Two-dimensional H in a trap and in an electric field of 0.6, odd in x: a moment bootstrap for the energy, and which identities to add

An electron moves in the xz plane at distance r from a nucleus of charge 1 fixed at the origin. A harmonic trap of frequency 0.4 is centred on the origin. An electric field of 0.6 is parallel to z. E is the lowest level that is odd in x. In atomic units
  H = −∇²/2 + V, with V = −1/r + 3z/5 + 2r²/25.
A large variational calculation gives E ≈ −0.596282 (computed). The task is to prove a lower bound without a basis set.

The configurations are |z| ≤ r. The lowest state is unique and has no nodes beyond those that its symmetry forces, so it is χ times a function of r and z, where χ = x. As ∇²χ = 0, ∇²(χf) = χΔf, where Δf = ∇²f + 2∇χ·∇f/χ. Then
  |∇r|² = 1, |∇z|² = 1, ∇r·∇z = z/r, Δr = 3/r, Δz = 0.

Let ψ be the lowest state, ⟨X⟩ the mean of X with weight |ψ|², and g = ∇ ln(ψ/χ). For any function f, ⟨f(H − E)⟩ = 0, which after integrating by parts reads
  ⟨f|g|²/2 + f(V − E) − Δf/4⟩ = 0.
For any vector field Y, integrating by parts gives
  ⟨Y·g + div Y/2⟩ = 0,
where div includes the weight |χ|², so that div(h∇v) = ∇h·∇v + hΔv. Here Y and ∇f must stay bounded near the charges, have no jumps, and grow at most like a power, so that no boundary term is left. The bootstrap keeps a few of these identities, forgets that they come from a wave function, and allows any probability distribution of the configuration and of g that satisfies them. The bound is the lowest energy of any allowed distribution. An identity that this distribution already satisfies can't improve it alone. One that it violates may not either, if other distributions tie with it. To prove a bound, add the identities with multipliers, so that f and Y become sums, and κ multiplies the virial theorem, ⟨|g|²/2 − V′/2⟩ = 0, where V′ is the derivative of V with respect to a dilation, which multiplies each term by its degree in length. Completing the square in g gives
  ⟨f(V − E) − κV′/2 − Δf/4 + div Y/2 − |Y|²/(2(f + κ))⟩ ≤ 0, provided that f ≥ 0 and f + κ ≥ 0.
So if the function in these brackets is nowhere negative with E₀ in place of E, then (E − E₀)⟨f⟩ ≥ 0, and E ≥ E₀. “Proved” means that this was verified rigorously for all configurations by Bernstein subdivision. Proved bounds are rounded down, and the gaps and their percentages come from the bounds and E as printed. Limits are for ε → 0⁺, and a vanishing probability can still add to a mean that is large there. The distributions are rounded, so they meet even the kept identities only to within about 3% of their terms.

Each round scans a list of 28 simple identities for single additions, taking each f with its matching Y. It also looks for groups, by adding all the identities up to some degree and, if they gain, dropping the least useful in turn. It sets aside additions that gain too little, are numerically doubtful, or would bring more than 6 new identities or 17 in all. Of the rest it keeps the one with the largest estimate of ln(old gap/new gap)/(n + 1), even if another has a better bound. Here n is the number of identities added, and the gap is to the computed E. Any other additions shown are picked afterwards, and only if their bounds are worse and don't nearly tie. The tests on the distributions also come afterwards, and play no part in the choice.

Start with (1) and (2):
  (1) f = 1: ⟨|g|²⟩/2 − ⟨1/r⟩ + 3⟨z⟩/5 + 2⟨r²⟩/25 − E = 0.
  (2) Y = ∇r: ⟨∇r·g⟩ + 3⟨1/r⟩/2 = 0.
With f = 1 and Y = 0.7∇r, E ≥ −1.36 is proved, which leaves a gap of 0.76 to the computed E.
The allowed distribution with the lowest energy is about this one (computed), which no wave function has:
  probability 1 at r = 3.8, z = −3.8 (along −z), with g = −0.7∇r
  probability 0.18ε at r = ε, z = ε (at the origin, along +z), with g = −0.7∇r

Round 1. Some of the candidate identities, tested on this distribution with E = −1.36:
  (3) Y = ∇z: ⟨∇z·g⟩ = 0.
    Here the left side is 0.700.
  (4) The virial theorem, from ⟨[H, G]⟩ = 0 for the generator G of dilations: ⟨|g|²⟩/2 − ⟨1/r⟩/2 − 3⟨z⟩/10 − 2⟨r²⟩/25 = 0.
    Here the left side is 0.25 − 0.22 + 1.14 − 1.16 ≈ 0.01.
  (5) Y = z∇z: ⟨z∇z·g⟩ + 1/2 = 0.
    Here the left side is −2.66 + 0.50 ≈ −2.16.
  (6) Y = r∇r: ⟨r∇r·g⟩ + 2 = 0.
    Here the left side is −2.66 + 2.00 ≈ −0.66.
Adding identities to those kept so far would give (computed):
  (3): E ≥ −0.94
  (4): no gain (meaning under about 1% of what is left to gain)
  (3), (5) and (6): E ≥ −0.71
Keep (3), (5) and (6). Leaving one of them out would give, for example (computed):
  (3) and (6) alone: E ≥ −0.83
  (3) and (5) alone: E ≥ −0.84
With f = 1 and Y = (0.71 + 0.25r)∇r + (1 − 0.1z)∇z, E ≥ −0.708 is proved, which leaves a gap of 0.11.

Round 2. Some of the candidate identities:
  (7) Y = z∇r: ⟨z∇r·g⟩ + 2⟨z/r⟩ = 0.
  (8) f = r²: ⟨r²|g|²⟩/2 − 2 − ⟨r⟩ + 3⟨r²z⟩/5 + 2⟨r⁴⟩/25 − E⟨r²⟩ = 0.
  (9) Y = r²∇r: ⟨r²∇r·g⟩ + 5⟨r⟩/2 = 0.
Adding identities to those kept so far would give (computed):
  (7): E ≥ −0.694
  (4): no gain
  (8) and (9): E ≥ −0.628
Keep (8) and (9). Leaving one of them out would give, for example (computed):
  (8) alone: no gain
With f = 1 + 0.03r² and Y = (0.92 − 0.07r + 0.12r²)∇r + (0.97 − 0.285z)∇z, E ≥ −0.628 is proved, which leaves a gap of 0.032.

Round 3. Some of the candidate identities:
  (10) f = r: ⟨r|g|²⟩/2 − 3⟨1/r⟩/4 − 1 + 3⟨rz⟩/5 + 2⟨r³⟩/25 − E⟨r⟩ = 0.
  (11) Y = r∇z: ⟨r∇z·g⟩ + ⟨z/r⟩/2 = 0.
  (12) Y = rz∇z: ⟨rz∇z·g⟩ + ⟨r⟩/2 + ⟨z²/r⟩/2 = 0.
  (13) Y = z²∇z: ⟨z²∇z·g⟩ + ⟨z⟩ = 0.
Adding identities to those kept so far would give (computed):
  (4), (10) and (11): E ≥ −0.600
  (7): E ≥ −0.623
  (12): E ≥ −0.627
  (4): E ≥ −0.625
  (13): E ≥ −0.625
Keep (4), (10) and (11). Leaving one of them out would give, for example (computed):
  (4) and (10) alone: E ≥ −0.621
  (10) and (11) alone: E ≥ −0.605
With f = 1 + 1.04r + 0.022r², Y = (1.662 + 0.03r + 0.517r²)∇r + (0.4865 + 1.9r − 0.014z)∇z and κ = 0.5, E ≥ −0.6005 is proved, which leaves a gap of 0.0042.
One more round was tried, but did not end in a better proved bound.

With 10 identities, the gap is 0.55% of the first one.